The order of the low levels of LiHeH⁴⁺ (triangle with sides R and 3R/2 at 90°, R = 1.25 bohr)

Two electrons move in the continuum around fixed nuclei: H is a distance R from He and Li is 3R/2 from it, at an angle of 90°, where R = 1.25. In atomic units Ĥ = h₁ + h₂ + 1/r₁₂, with h = −∇²/2 − 1/r_H − 2/r_He − 3/r_Li. Energies omit the nuclear repulsion, 2/1.25 + 6/1.875 + 3/2.2535 ≈ 6.131. The point group is Cs, with H at (1.40, 0, 0), He at (0.47, −0.84, 0) and Li at (−0.78, 0.56, 0). Levels are numbered 1¹A′, 2¹A′, … in each sector. How much of their order can be proved?

Bounds are rounded outwards (lower ones down, upper ones up). Gaps come from the printed numbers.

The states of h below −0.93 are counted by the eigenvalues above 1 of its Birman–Schwinger kernel. Expanding that in 1950 Sturmians, with a bound on the rest, shows that eigenvalue number 28 is at most 0.97, so there are only 27: 18×a′ + 9×a″. Gaussian orbitals |i⟩ approximate those, and 6×a′ + 2×a″ more allow for correlation. Bounds on their residuals prove h ≥ Σ eᵢ|i⟩⟨i| − 0.93(1 − P), where P projects on all 35. These are the main ones used below, with their radius about the centre of charge, their mean inverse distance from each kind of centre (which shows where they sit) and their e:

orbital | √⟨r²⟩ | ⟨1/r_H⟩ | ⟨1/r_He⟩ | ⟨1/r_Li⟩ | e
1a′ | 1.08 | 0.46 | 0.56 | 2.96 | −6.036
2a′ | 1.17 | 0.88 | 1.97 | 0.64 | −4.424
3a′ | 1.56 | 1.02 | 0.82 | 0.61 | −2.852
1a″ | 1.60 | 0.52 | 0.63 | 0.75 | −2.608
4a′ | 1.5 | 0.65 | 0.86 | 0.87 | −2.454
5a′ | 2.0 | 0.62 | 0.60 | 0.72 | −2.242

Without repulsion a configuration has its bare energy, the sum of its e. A state with an electron outside P is only known to lie above −6.036 − 0.93 = −6.966, a ceiling on every bound from these orbitals. Bazley's projection restores part of the repulsion: by Cauchy–Schwarz, 1/r₁₂ is at least the operator that is (Q r₁₂ Q)⁻¹ on a set Q of configurations and 0 elsewhere, so that replacement lowers every level. Here Q holds all 1225 products, and the true Ĥ in the same space gives upper bounds (30 s). Each gap is relative to the level's distance below the one-electron ion at −6.033.

level | leading configuration (uncertified) | its bare energy | lower | upper | gap
1¹A′ | (1a′)² 86% | −6.036 − 6.036 = −12.072 | −10.560 | −10.427 | 3.0%
1³A′ | 1a′ 2a′ over 99% | −6.036 − 4.424 = −10.460 | −9.906 | −9.896 | 0.26%
2¹A′ | 1a′ 2a′ 86% | −6.036 − 4.424 = −10.460 | −9.811 | −9.759 | 1.4%
2³A′ | 1a′ 3a′ 95% | −6.036 − 2.852 = −8.888 | −8.355 | −8.339 | 0.69%
3¹A′ | 1a′ 3a′ 93% | −6.036 − 2.852 = −8.888 | −8.339 | −8.320 | 0.83%
1³A″ | 1a′ 1a″ 94% | −6.036 − 2.608 = −8.644 | −8.029 | −8.012 | 0.86%
1¹A″ | 1a′ 1a″ 89% | −6.036 − 2.608 = −8.644 | −7.995 | −7.968 | 1.4%
3³A′ | 1a′ 4a′ 92% | −6.036 − 2.454 = −8.490 | −7.863 | −7.840 | 1.3%
4¹A′ | 1a′ 4a′ 58% | −6.036 − 2.454 = −8.490 | −7.798 | −7.722 | 4.5%
5¹A′ | (2a′)² 52% | −4.424 − 4.424 = −8.848 | −7.770 | −7.705 | 3.9%
4³A′ | 1a′ 5a′ 78% | −6.036 − 2.242 = −8.278 | −7.713 | −7.697 | 0.96%

The same calculation puts every other level at −7.675 or above, so exactly 6·1 + 5·3 = 21 states lie lower, counting each level's spin and spatial degeneracy. The proved order is 1¹A′ < 1³A′ < 2¹A′ < {2³A′, 3¹A′} < 1³A″ < 1¹A″ < 3³A′ < {4¹A′, 5¹A′, 4³A′}, with chains of overlapping enclosures in braces. Within braces, 4¹A′ lies below 4³A′. Repulsion puts 3³A′ below 5¹A′, although 1a′ 4a′ starts 0.358 above (2a′)².

Separate Temple–Lehmann bounds with correlated Gaussians narrow 1¹A′ to [−10.437515, −10.437419], 1³A′ to [−9.8975947, −9.8975365], 2¹A′ to [−9.76517, −9.76492] and 1³A″ to [−8.016086, −8.015154].

Where one configuration makes up at least half of both a triplet and a singlet of the same symmetry, the best of these enclosures test Hund's rule. The means are those of the pure configuration in each spin:

configuration | levels | ⟨r₁₂⟩ | ⟨1/r₁₂⟩ | singlet − triplet | lower level
1a′ 2a′ | 1³A′, 2¹A′ | 1.92, 1.85 | 0.570, 0.659 | [0.1323665, 0.1326747] | triplet
1a′ 3a′ | 2³A′, 3¹A′ | 1.99, 1.94 | 0.581, 0.633 | [0.000, 0.035] | undecided
1a′ 1a″ | 1³A″, 1¹A″ | 1.74, 1.65 | 0.682, 0.780 | [0.020154, 0.048086] | triplet
1a′ 4a′ | 3³A′, 4¹A′ | 1.81, 1.72 | 0.694, 0.867 | [0.042, 0.141] | triplet